BC₃²²⁺ as a triangle with a tail: a two-sided bound from Temple's inequality, with the next level bounded by Sturmians

An electron moves around these fixed nuclei, with positions (x, y, z) in bohr:
  1: charge 5 at (0.031, 0, 0)
  2: charge 6 at (−0.107, 0.08, 0)
  3: charge 6 at (−0.107, −0.08, 0)
  4: charge 6 at (0.195, 0, 0)
E is the ground-state energy. In atomic units, without the constant repulsion between the nuclei, H = −∇²/2 + V, where V is the sum over the nuclei of −(charge)/(distance from the nucleus). Write Δ for ∇².
A variational calculation with many Gaussians gives E ≈ −110.39 (computed). It guides the search, but the proof does not rely on it. The task is to bound E from both sides, without a basis set. Proved bounds are rounded outwards at each step, and the window comes from the printed bounds.

Let E₁ be the next level among states that are even in y and z, as the lowest one is. On these states (H − E)(H − E₁) ≥ 0, as no level lies between. For a trial state with mean ⟨H⟩ < E₁ and variance σ² = ⟨H²⟩ − ⟨H⟩², that gives
  ⟨H⟩ − σ²/(E₁ − ⟨H⟩) ≤ E ≤ ⟨H⟩ (Temple's inequality).
E₁ may be replaced by a proved lower bound that is still above ⟨H⟩, but not by a variational estimate, which is too high. So first bound E₁ from below.

Let T = (k² − ∇²)/2. By the Birman–Schwinger principle, H has as many levels below −k²/2 as −kT⁻¹V has eigenvalues above k. For one nucleus of charge Z, that operator's eigenvalues are Z/n, and its eigenfunctions are the Sturmians of shell n, which are hydrogen-like orbitals that all have the exponent k. Keep the shells n ≤ N on each nucleus, and raise its other eigenvalues to Z/(N + 1). In the inner product ⟨f|T|g⟩, that gives
  −kT⁻¹V ≤ C + F,
where the number C is the sum of Z/(N + 1) over the nuclei, and F is the sum of Z(1/n − 1/(N + 1)) times the projection on each shell that is kept. F has finite rank, so its eigenvalues are those of a small matrix of the Sturmians' overlaps. These are polynomials times exponentials, such as (1 + kR) exp(−kR) for two 1s Sturmians a distance R apart. If C plus F's second largest eigenvalue on these states is at most k, then E₁ ≥ −k²/2. Each step tries one more shell on each group of nuclei, up to N = 3, and keeps the best if it gains enough. Here are the smallest such k, rounded up, as shells are added, where N is listed for the groups of nuclei {1}, {2, 3} and {4}:
  N | size of the matrix | C | k | F's two largest eigenvalues | −k²/2, rounded down
  1, 1, 1 | 3 | 11.500 | 14.6 | 4.914, 3.049 | −107
  2, 1, 1 | 5 | 10.667 | 14.3 | 5.657, 3.580 | −103
  1, 2, 1 | 6 | 9.500 | 13.1 | 7.013, 3.568 | −86 (kept)
  1, 1, 2 | 5 | 10.500 | 14.3 | 5.456, 3.753 | −103
  2, 2, 1 | 8 | 8.667 | 12.9 | 7.808, 4.181 | −84
  1, 3, 1 | 12 | 8.500 | 12.9 | 8.025, 4.310 | −84
  1, 2, 2 | 8 | 8.500 | 12.8 | 7.569, 4.217 | −82 (kept)
  2, 2, 2 | 10 | 7.667 | 12.5 | 8.447, 4.817 | −79
  1, 3, 2 | 14 | 7.500 | 12.4 | 8.683, 4.897 | −77 (kept)
  1, 2, 3 | 12 | 8.000 | 12.6 | 8.055, 4.599 | −80
One more step, not shown, raises the bound by less than 5% of its distance from the computed E, so it is not kept. At k = 12.4, the condition was verified in interval arithmetic, which proves E₁ ≥ −77.

Terms that are alike share a coefficient, and are written as sums:
  Σ is over all the nuclei
  Σ_A is over nucleus 1
  Σ_B is over nuclei 2 and 3
  Σ_C is over nucleus 4
  Σ_K is over the pairs (1, 2) and (1, 3), 0.16 apart
  Σ_L is over the pair (1, 4), 0.16 apart
  Σ_M is over the pair (2, 3), 0.16 apart
Inside a sum, a is the electron's distance from the first nucleus and b from the second. So |∇a| = 1 and Δa = 2/a, and c = ∇a·∇b is the cosine of the angle between the directions to the two nuclei. Also r² = x² + y² + z².

Now take ψ = P, with P a combination of Slater-like functions, so that Hψ = VP − ΔP/2. The variance is the mean square of Hψ/ψ − ⟨H⟩, the deviation of the local energy. The tables of regions show where that is large, but do not steer the search. Each round scans a fixed list of functions, with exponents and constants sized from the variational calculation, skipping any that are nearly combinations of those in use. Of the candidates that do not raise ⟨H⟩ too far, it keeps the one that gives the least σ². The others shown are sampled afterwards, favouring a low σ² or ⟨H⟩ but leaving out near-ties with the one kept. These rounds are only computed, and the last state is then treated rigorously.

Using the computed E, draw an exponent at random near 0.9√(−2E), and round it. Start with equal orbitals on all the nuclei, P = Σ(exp(−14a)).
Then ⟨H⟩ ≈ −104.3 and σ² ≈ 4200. Temple's correction is about 4200/27 ≈ 160.

Round 1. The variance comes from these regions:
  region | probability | share of σ² | mean deviation there
  within 0.05 of nucleus 1 | 4% | 21% | 70
  within 0.05 of nucleus 2 or 3 | 7% | 38% | 80
  within 0.05 of nucleus 4 | 3% | 28% | 140
  in between | 80% | 13% | −15
  over 0.2 from every nucleus | 6% | under 0.5% | −16
Some of the candidates have these Laplacians:
  f = exp(−14√(0.05 + r²)), Δf = (196r²/(0.05 + r²) + 14r²/((0.05 + r²)√(0.05 + r²)) − 42/√(0.05 + r²)) exp(−14√(0.05 + r²)).
  f = Σ_M(b² exp(−14a) + a² exp(−14b)), Δf = Σ_M((6 − 28b²/a + 196b² − 56bc) exp(−14a) + (6 − 28a²/b + 196a² − 56ac) exp(−14b)).
  f = Σ_K(exp(−11.2a − 2.8b)), Δf = Σ_K((−22.4/a − 5.6/b + 7.84(17 + 8c)) exp(−11.2a − 2.8b)).
  f = Σ_L(exp(−2.8a − 11.2b)), Δf = Σ_L((−5.6/a − 22.4/b + 7.84(17 + 8c)) exp(−2.8a − 11.2b)).
  f = Σ_K(ab exp(−10a − 10b)), Δf = Σ_K((2a/b + 2b/a − 20a(2 + c) − 20b(2 + c) + 2c + 200ab(1 + c)) exp(−10a − 10b)).
With the coefficients that minimize σ² for each of the 90 candidates, the results include:
  function | its coefficient | ⟨H⟩ | σ²
  exp(−14√(0.05 + r²)) | 34 | −109.08 | 185
  Σ_M(b² exp(−14a) + a² exp(−14b)) | 14 | −102.97 | 3860
  Σ_K(exp(−11.2a − 2.8b)) | 1.0 | −106.36 | 3170
  Σ_L(exp(−2.8a − 11.2b)) | 1.2 | −99.80 | 4050
  Σ_K(ab exp(−10a − 10b)) | 150 | −108.68 | 619
Keep exp(−14√(0.05 + r²)). Rounded, P = Σ(exp(−14a)) + 34 exp(−14√(0.05 + r²)).
Then ⟨H⟩ ≈ −109.1 and σ² ≈ 180. Temple's correction is about 180/32 ≈ 5.6.

Round 2. The variance comes from these regions:
  region | probability | share of σ² | mean deviation there
  within 0.05 of nucleus 1 | 4% | 5% | −15
  within 0.05 of nucleus 2 or 3 | 4% | 13% | −19
  within 0.05 of nucleus 4 | 1% | 19% | 27
  in between | 80% | 55% | within ±0.5
  over 0.2 from every nucleus | 11% | 8% | 11
Some of the candidates have these Laplacians:
  f = x exp(−14√(0.05 + r²))/(0.05 + r²), Δf = (−70x/((0.05 + r²)√(0.05 + r²)) − 10x/(0.05 + r²)² + 196r²x/(0.05 + r²)² + 70r²x/((0.05 + r²)²√(0.05 + r²)) + 8r²x/(0.05 + r²)³) exp(−14√(0.05 + r²)).
  f = Σ_K(exp(−7a − 14b)), Δf = Σ_K((−14/a − 28/b + 245 + 196c) exp(−7a − 14b)).
  f = Σ_K(exp(−7a − 7b)), Δf = Σ_K((−14/a − 14/b + 98 + 98c) exp(−7a − 7b)).
  f = y² exp(−20√(0.02 + r²)), Δf = (2 + 400r²y²/(0.02 + r²) + 20r²y²/((0.02 + r²)√(0.02 + r²)) − 140y²/√(0.02 + r²)) exp(−20√(0.02 + r²)).
  f = Σ_A(a² exp(−40a)), Δf = Σ_A((6 − 240a + 1600a²) exp(−40a)).
  f = Σ_L((a² − b²) exp(−40a)), Δf = Σ_L((−240a + 80b²/a + 1600a² − 1600b² + 160bc) exp(−40a)).
With the coefficients that minimize σ² for each of the 89 candidates, the results include:
  function | its coefficient | ⟨H⟩ | σ²
  x exp(−14√(0.05 + r²))/(0.05 + r²) | −1.8 | −109.37 | 177
  Σ_K(exp(−7a − 14b)) | 1.5 | −109.56 | 135
  Σ_K(exp(−7a − 7b)) | 2.1 | −109.82 | 99.7
  y² exp(−20√(0.02 + r²)) | −270 | −109.19 | 169
  Σ_A(a² exp(−40a)) | no gain (meaning under about 1%)
  Σ_L((a² − b²) exp(−40a)) | no gain
Keep Σ_K(exp(−7a − 7b)). Rounded, P = Σ(exp(−14a)) + 34 exp(−14√(0.05 + r²)) + 2 Σ_K(exp(−7a − 7b)).
Then ⟨H⟩ ≈ −109.8 and σ² ≈ 100. Temple's correction is about 100/33 ≈ 3.0.

Round 3. The variance comes from these regions:
  region | probability | share of σ² | mean deviation there
  within 0.05 of nucleus 1 | 4% | 10% | 7
  within 0.05 of nucleus 2 or 3 | 4% | 14% | −16
  within 0.05 of nucleus 4 | 1% | 11% | 6
  in between | 81% | 59% | within ±0.5
  over 0.2 from every nucleus | 10% | 6% | 7
Some of the candidates have these Laplacians:
  f = Σ_K(exp(−2.8a − 11.2b)), Δf = Σ_K((−5.6/a − 22.4/b + 7.84(17 + 8c)) exp(−2.8a − 11.2b)).
  f = x² exp(−14√(0.02 + r²))/(0.02 + r²), Δf = (2/(0.02 + r²) − 98x²/((0.02 + r²)√(0.02 + r²)) − 14x²/(0.02 + r²)² + 196r²x²/(0.02 + r²)² + 70r²x²/((0.02 + r²)²√(0.02 + r²)) + 8r²x²/(0.02 + r²)³) exp(−14√(0.02 + r²)).
  f = Σ_A(a exp(−20a)), Δf = Σ_A((2/a − 80 + 400a) exp(−20a)).
  f = x² exp(−20√(0.02 + r²)), Δf = (2 + 400r²x²/(0.02 + r²) + 20r²x²/((0.02 + r²)√(0.02 + r²)) − 140x²/√(0.02 + r²)) exp(−20√(0.02 + r²)).
With the coefficients that minimize σ² for each of the 88 candidates, the results include:
  function | its coefficient | ⟨H⟩ | σ²
  Σ_K(exp(−2.8a − 11.2b)) | 1.2 | −110.02 | 71.3
  x² exp(−14√(0.02 + r²))/(0.02 + r²) | 9.6 | −110.19 | 40.0
  Σ_A(a exp(−20a)) | 4.3 | −109.89 | 90.1
  x² exp(−20√(0.02 + r²)) | 840 | −110.16 | 44.5
Keep x² exp(−14√(0.02 + r²))/(0.02 + r²). Rounded, P = Σ(exp(−14a)) + 30 exp(−14√(0.05 + r²)) + 2.6 Σ_K(exp(−7a − 7b)) + 10x² exp(−14√(0.02 + r²))/(0.02 + r²).
Then ⟨H⟩ ≈ −110.2 and σ² ≈ 41. Temple's correction is about 41/33 ≈ 1.2.

Round 4. The variance comes from these regions:
  region | probability | share of σ² | mean deviation there
  within 0.05 of nucleus 1 | 4% | 35% | 7
  within 0.05 of nucleus 2 or 3 | 5% | 17% | −11
  within 0.05 of nucleus 4 | 1% | 9% | −1
  in between | 81% | 34% | −0.2
  over 0.2 from every nucleus | 9% | 5% | 4.8
Some of the candidates have these Laplacians:
  f = Σ_K(exp(−14a − 7b)), Δf = Σ_K((−28/a − 14/b + 245 + 196c) exp(−14a − 7b)).
  f = Σ_K(exp(−7a − 7b)/(a + b)), Δf = Σ_K((−14/(a(a + b)) − 14/(b(a + b)) + 98(1 + c)/(a + b) − 2/(a(a + b)²) − 2/(b(a + b)²) + 28(1 + c)/(a + b)² + 4(1 + c)/(a + b)³) exp(−7a − 7b)).
  f = Σ_M(exp(−2.8a − 11.2b) + exp(−11.2a − 2.8b)), Δf = Σ_M((−5.6/a − 22.4/b + 7.84(17 + 8c)) exp(−2.8a − 11.2b) + (−22.4/a − 5.6/b + 7.84(17 + 8c)) exp(−11.2a − 2.8b)).
  f = z² exp(−14√(0.02 + r²))/(0.02 + r²), Δf = (2/(0.02 + r²) − 98z²/((0.02 + r²)√(0.02 + r²)) − 14z²/(0.02 + r²)² + 196r²z²/(0.02 + r²)² + 70r²z²/((0.02 + r²)²√(0.02 + r²)) + 8r²z²/(0.02 + r²)³) exp(−14√(0.02 + r²)).
With the coefficients that minimize σ² for each of the 87 candidates, the results include:
  function | its coefficient | ⟨H⟩ | σ²
  Σ_K(exp(−14a − 7b)) | −1.4 | −110.36 | 14.7
  Σ_K(exp(−7a − 7b)/(a + b)) | −0.10 | −110.28 | 34.8
  Σ_M(exp(−2.8a − 11.2b) + exp(−11.2a − 2.8b)) | 1.1 | −110.32 | 17.5
  z² exp(−14√(0.02 + r²))/(0.02 + r²) | −1.2 | −110.18 | 39.0
Keep Σ_K(exp(−14a − 7b)). Rounded, P = Σ(exp(−14a)) + 22 exp(−14√(0.05 + r²)) + 5 Σ_K(exp(−7a − 7b)) + 10x² exp(−14√(0.02 + r²))/(0.02 + r²) − 1.4 Σ_K(exp(−14a − 7b)).
Then ⟨H⟩ ≈ −110.36 and σ² ≈ 15. Temple's correction is about 15/33 ≈ 0.45.

Round 5. The variance comes from these regions:
  region | probability | share of σ² | mean deviation there
  within 0.05 of nucleus 1 | 4% | 3% | −0.8
  within 0.05 of nucleus 2 or 3 | 6% | 13% | −2
  within 0.05 of nucleus 4 | 1% | 22% | −4
  in between | 81% | 59% | within ±0.05
  over 0.2 from every nucleus | 8% | 3% | 2.0
Some of the candidates have these Laplacians:
  f = Σ_B(a² exp(−40a)), Δf = Σ_B((6 − 240a + 1600a²) exp(−40a)).
  f = Σ_L((b² − a²) exp(−20b)), Δf = Σ_L((40a²/b − 120b − 400a² + 80ac + 400b²) exp(−20b)).
  f = Σ_K(ab exp(−7a − 7b)), Δf = Σ_K((2a/b + 2b/a − 14a(2 + c) − 14b(2 + c) + 2c + 98ab(1 + c)) exp(−7a − 7b)).
With the coefficients that minimize σ² for each of the 86 candidates, the results include:
  function | its coefficient | ⟨H⟩ | σ²
  Σ_B(a² exp(−40a)) | no gain
  Σ_L((b² − a²) exp(−20b)) | 4.9 | −110.36 | 11.5
  Σ_K(ab exp(−7a − 7b)) | −9.3 | −110.36 | 13.8
  Σ_K(exp(−7a − 7b)/(a + b)) | −0.065 | −110.37 | 13.0
Keep Σ_L((b² − a²) exp(−20b)). Rounded, P = Σ(exp(−14a)) + 21 exp(−14√(0.05 + r²)) + 4.4 Σ_K(exp(−7a − 7b)) + 8x² exp(−14√(0.02 + r²))/(0.02 + r²) − 1.3 Σ_K(exp(−14a − 7b)) + 5 Σ_L((b² − a²) exp(−20b)).
Then ⟨H⟩ ≈ −110.36 and σ² ≈ 12. Temple's correction is about 12/33 ≈ 0.36.

Round 6. The variance comes from these regions:
  region | probability | share of σ² | mean deviation there
  within 0.05 of nucleus 1 | 4% | 4% | −0.7
  within 0.05 of nucleus 2 or 3 | 6% | 23% | −1
  within 0.05 of nucleus 4 | 1% | 9% | −10
  in between | 81% | 59% | −0.1
  over 0.2 from every nucleus | 8% | 5% | 2.4
Some of the candidates have these Laplacians:
  f = Σ_L(b exp(−14a)), Δf = Σ_L((2/b − 28b/a + 196b − 28c) exp(−14a)).
  f = Σ_C(a exp(−20a)), Δf = Σ_C((2/a − 80 + 400a) exp(−20a)).
  f = Σ_M((a² − b²) exp(−40a) + (b² − a²) exp(−40b)), Δf = Σ_M((−240a + 80b²/a + 1600a² − 1600b² + 160bc) exp(−40a) + (80a²/b − 240b − 1600a² + 160ac + 1600b²) exp(−40b)).
  f = Σ_M((a − b) exp(−14a) + (b − a) exp(−14b)), Δf = Σ_M((2/a − 2/b − 56 + 28b/a + 196a − 196b + 28c) exp(−14a) + (−2/a + 2/b − 56 + 28a/b − 196a + 196b + 28c) exp(−14b)).
With the coefficients that minimize σ² for each of the 85 candidates, the results include:
  function | its coefficient | ⟨H⟩ | σ²
  Σ_L(b exp(−14a)) | no gain
  Σ_C(a exp(−20a)) | 0.91 | −110.358 | 11.1
  Σ_M((a² − b²) exp(−40a) + (b² − a²) exp(−40b)) | 3.0 | −110.366 | 7.68
  Σ_M((a − b) exp(−14a) + (b − a) exp(−14b)) | 1.3 | −110.377 | 5.02
Keep Σ_M((a − b) exp(−14a) + (b − a) exp(−14b)). Rounded, P = Σ(exp(−14a)) + 13 exp(−14√(0.05 + r²)) + 3.4 Σ_K(exp(−7a − 7b)) + 4x² exp(−14√(0.02 + r²))/(0.02 + r²) − 1.4 Σ_K(exp(−14a − 7b)) + 10 Σ_L((b² − a²) exp(−20b)) + 1.3 Σ_M((a − b) exp(−14a) + (b − a) exp(−14b)).
Then ⟨H⟩ ≈ −110.38 and σ² ≈ 5.1. Temple's correction is about 5.1/33 ≈ 0.15.

Round 7. The variance comes from these regions:
  region | probability | share of σ² | mean deviation there
  within 0.05 of nucleus 1 | 4% | 12% | −0.7
  within 0.05 of nucleus 2 or 3 | 5% | 11% | −0.7
  within 0.05 of nucleus 4 | 1% | 18% | −1
  in between | 82% | 54% | −0.1
  over 0.2 from every nucleus | 8% | 5% | 1.7
Some of the candidates have these Laplacians:
  f = Σ_C(exp(−40a)), Δf = Σ_C((1600 − 80/a) exp(−40a)).
  f = Σ_K((a² − b²) exp(−40a)), Δf = Σ_K((−240a + 80b²/a + 1600a² − 1600b² + 160bc) exp(−40a)).
  f = Σ_C(a³ exp(−14a)), Δf = Σ_C((12a − 112a² + 196a³) exp(−14a)).
  f = Σ_L((a + b) exp(−7a − 7b)), Δf = Σ_L((2/a + 2/b − 56 − 14a/b − 14b/a + 98a + 98b − 28c + 98ac + 98bc) exp(−7a − 7b)).
  f = Σ_L(ab exp(−7a − 7b)), Δf = Σ_L((2a/b + 2b/a − 14a(2 + c) − 14b(2 + c) + 2c + 98ab(1 + c)) exp(−7a − 7b)).
  f = Σ_L((b − a) exp(−14b)), Δf = Σ_L((−2/a + 2/b − 56 + 28a/b − 196a + 196b + 28c) exp(−14b)).
With the coefficients that minimize σ² for each of the 84 candidates, the results include:
  function | its coefficient | ⟨H⟩ | σ²
  Σ_K(ab exp(−10a − 10b)) | 24 | −110.381 | 4.61
  Σ_C(exp(−40a)) | −0.049 | −110.379 | 4.01
  Σ_K((a² − b²) exp(−40a)) | 0.82 | −110.378 | 4.35
  Σ_C(a³ exp(−14a)) | −15 | −110.380 | 4.61
  Σ_L((a + b) exp(−7a − 7b)) | 0.54 | −110.375 | 4.90
  Σ_L(ab exp(−7a − 7b)) | −2.9 | −110.379 | 4.94
  Σ_L((b − a) exp(−14b)) | 1.7 | −110.380 | 3.65
Keep Σ_L((b − a) exp(−14b)). Rounded, P = Σ(exp(−14a)) + 11 exp(−14√(0.05 + r²)) + 3.1 Σ_K(exp(−7a − 7b)) + 2.6x² exp(−14√(0.02 + r²))/(0.02 + r²) − 1.47 Σ_K(exp(−14a − 7b)) + 2 Σ_L((b² − a²) exp(−20b)) + 1.6 Σ_M((a − b) exp(−14a) + (b − a) exp(−14b)) + 1.7 Σ_L((b − a) exp(−14b)).
Then ⟨H⟩ ≈ −110.38 and σ² ≈ 3.7. Temple's correction is about 3.7/33 ≈ 0.11.
One more round still finds a gain, but only seven rounds were planned, so stop here.

For the last state kept, integration with interval arithmetic on boxes, with separate bounds at the nuclei and far away, gives −110.387 ≤ ⟨H⟩ ≤ −110.368 and σ² ≤ 3.77. Temple's correction is at most 3.77/33.3 ≤ 0.114, which proves −110.501 ≤ E ≤ −110.368, a window of 0.13.